Glauber dynamics of the Ising model with mixed couplings in a field on the sawtooth chain

Every site of the sawtooth chain (each base site has 2 base bonds and 2 slanted bonds; each tip site has 2 slanted bonds) has a spin + or −. A configuration's weight has a factor 1/2 per base bond with equal spins, 6/5 per slanted bond with equal spins and 5 per +. At rate 1 each site is redrawn given the rest. Bound the generator's least nonzero decay rate Δ, for all large periodic systems whose length is a multiple of 6 cells.

All bounds and ranges are rounded outwards (lower limits down, upper ones up). The percentage width comes from the printed bounds.

Dobrushin's bound. A one-site difference between two coupled copies heals at rate 1. It spreads to a neighbour no faster than its influence, the total variation by which it changes that neighbour's law. So Δ ≥ 1 − Σ influence. Throughout, outside neighbours are treated as independent, even if shared or adjacent, which only adds cases. A site's law, as one neighbour (the partner) changes, with one row for each value of its odds:
other neighbours | odds +:− without the partner | P(+) if the partner is +, − | influence (decimals rounded up)
base site, base bond (largest only):
base +, slanted ++ | 18:5 | 9/14, 36/41 | 135/574
base +, slanted +− | 5:2 | 5/9, 5/6 | 5/18
base +, slanted −− | 125:72 | 125/269, 125/161 | 0.3118
base −, slanted +− | 10:1 | 5/6, 20/21 | 5/42
base −, slanted −− | 125:18 | 125/161, 125/134 | 0.1565
base site, slanted bond (largest only):
base ++, slanted + | 3:2 | 9/14, 5/9 | 11/126
base ++, slanted − | 25:24 | 5/9, 125/269 | 220/2421
base +−, slanted + | 6:1 | 36/41, 5/6 | 11/246
base +−, slanted − | 25:6 | 5/6, 125/161 | 55/966
base −−, slanted − | 50:3 | 20/21, 125/134 | 55/2814
tip site, slanted bond:
slanted + | 6:1 | 36/41, 5/6 | 11/246
slanted − | 25:6 | 5/6, 125/161 | 55/966
With the largest influences rounded up, weighting base and tip sites 3:1 multiplies each term by the neighbour's weight over the site's, and 1 − max(2·0.3118 + (2/3)·55/966, 6·0.0909) gives Δ ≥ 0.338.

Pairs. Minus the generator is a sum H of projectors hₓ = 1 − (conditional average over site x), which commute unless adjacent, so H² ≥ H + Σ{h,h′} over bonds. Also {h,h′} ≥ −c(th + h′/t) for any t > 0, with c the two sites' maximal correlation given the rest. The largest distinct values:
bond | their odds without each other | joint weights | c²
base | 18:5, 125:72 | [[1125,1296], [625,180]] | 607500²/(2421·805·1750·1476) = 0.0733
base | 5:2, 5:2 | [[25,20], [20,4]] | 300²/(45·24·45·24) = 25/324
base | 5:2, 125:72 | [[625,720], [500,144]] | 270000²/(1345·644·1125·864) = 0.0866
base | 125:72, 125:72 | [[15625,18000], [18000,5184]] | 0.0972
slanted | 3:2, 6:1 | [[36,5], [20,4]] | 44²/(41·24·56·9) = 0.00390
slanted | 3:2, 25:6 | [[225,45], [125,36]] | 2475²/(270·161·350·81) = 0.00497
slanted | 25:24, 6:1 | [[900,125], [720,144]] | 39600²/(1025·864·1620·269) = 0.00406
slanted | 25:24, 25:6 | [[625,125], [500,144]] | 27500²/(750·644·1125·269) = 0.00517
So c ≤ 0.3118 on base bonds and 0.072 on slanted bonds. Then weighting base and tip sites 4:1 multiplies each term by the neighbour's weight over the site's, and 1 − max(2·0.3118 + (1/2)·0.072, 8·0.072) gives Δ ≥ 0.3404.

The coefficient of h may depend on the other sites, which h leaves alone. An exact check shows {h,h′} + ah + a′h′ ≥ 0 with these a, listed by the site's odds without its partner, for partner +, −:
base site, base bond: 18:5 → 0.22, 0.36; 125:72 → 0.27, 0.42; 72:5 → 0.09, 0.22; 125:18 → 0.15, 0.34; 5:2 → 0.25, 0.4; 10:1 → 0.12, 0.28
base site, slanted bond: 3:2 → 0.03, −0.03; 25:24 → 0.03, −0.01; 6:1 → 0.03, −0.04; 25:6 → 0.03, −0.03; 24:1 → 0.04, −0.09; 50:3 → 0.04, −0.09
tip site, slanted bond: 6:1 → 0.25, 0.15; 25:6 → 0.35, 0.25
Over its bonds, a site's a add up, for example, to 2·0.22 + 2·0.03 = 0.5 amid base ++, slanted ++ (base); 2·0.25 − 0.03 + 0.03 = 0.5 amid base ++, slanted +− (base); 2·0.27 − 2·0.01 = 0.52 amid base ++, slanted −− (base); 0.36 + 0.09 + 2·0.03 = 0.51 amid base +−, slanted ++ (base); 0.4 + 0.12 − 0.04 + 0.03 = 0.51 amid base +−, slanted +− (base); 0.42 + 0.15 − 2·0.03 = 0.51 amid base +−, slanted −− (base); 0.15 + 0.35 = 0.5 amid slanted +− (tip). The largest possible sum is 0.52, so Δ ≥ 0.48.

Clusters. A semidefinite program shares the products in H² among the bonds and the connected sets of k sites, so that each set's Σb{h,h′} + Σah is ≥ 0 for every boundary. Then Δ ≥ 1 − Σa, summed over the sets that contain a site.
k | shapes | boundary cases | Δ ≥ (each a constant) | Δ ≥ (each a depends on the neighbours) | unknowns in the latter | seconds
2 | 2 | 33 | 0.344 | 0.516 | 28 | 0.03
3 | 4 | 163 | 0.449 | 0.571 | 122 | 0.2
4 | 5 | 448 | 0.497 | 0.581 | 230 | 4
Without the positive products of non-neighbours, k = 4 gives 0.561.

Upper bound. Δ ≤ ⟨H²⟩/⟨H⟩ for any test function. Take Σεₓuₓ, with u = 1, −1 on +, − and ε having phases in multiples of π/3 whose differences have mean cosine −1 on base bonds and 0 on slanted bonds (averaging over the pattern's symmetric images gives every such bond that mean), of size 4:1 on base and tip sites. With dₓ = hₓuₓ, the ratio is 1 + 2Σ_bonds Re(ε*ε′)⟨dd′⟩/Σ_sites |ε|²⟨d²⟩. Each average lies between its extremes over all boundary conditions of a surrounding patch:
patch | ⟨d²⟩ base | ⟨d²⟩ tip | ⟨dd′⟩ base | ⟨dd′⟩ slanted | Δ ≤
7 sites (0.02 s) | 0.628 to 0.786 | 0.49 to 0.503 | 0.12 to 0.175 | −0.0364 to −0.0293 | 0.707
10 sites (0.03 s) | 0.68 to 0.723 | 0.492 to 0.498 | 0.13 to 0.151 | −0.0335 to −0.0316 | 0.656
14 sites (0.05 s) | 0.696 to 0.706 | 0.495 to 0.497 | 0.141 to 0.146 | −0.0328 to −0.0323 | 0.618
20 sites (0.8 s) | 0.7003 to 0.7014 | 0.49567 to 0.49577 | 0.1428 to 0.1433 | −0.03256 to −0.03251 | 0.611
Per cell, the last is 1 + (−32·0.1428)/(16·0.7014 + 0.49577). So 0.581 ≤ Δ ≤ 0.611, a width of 4.9% of the upper bound.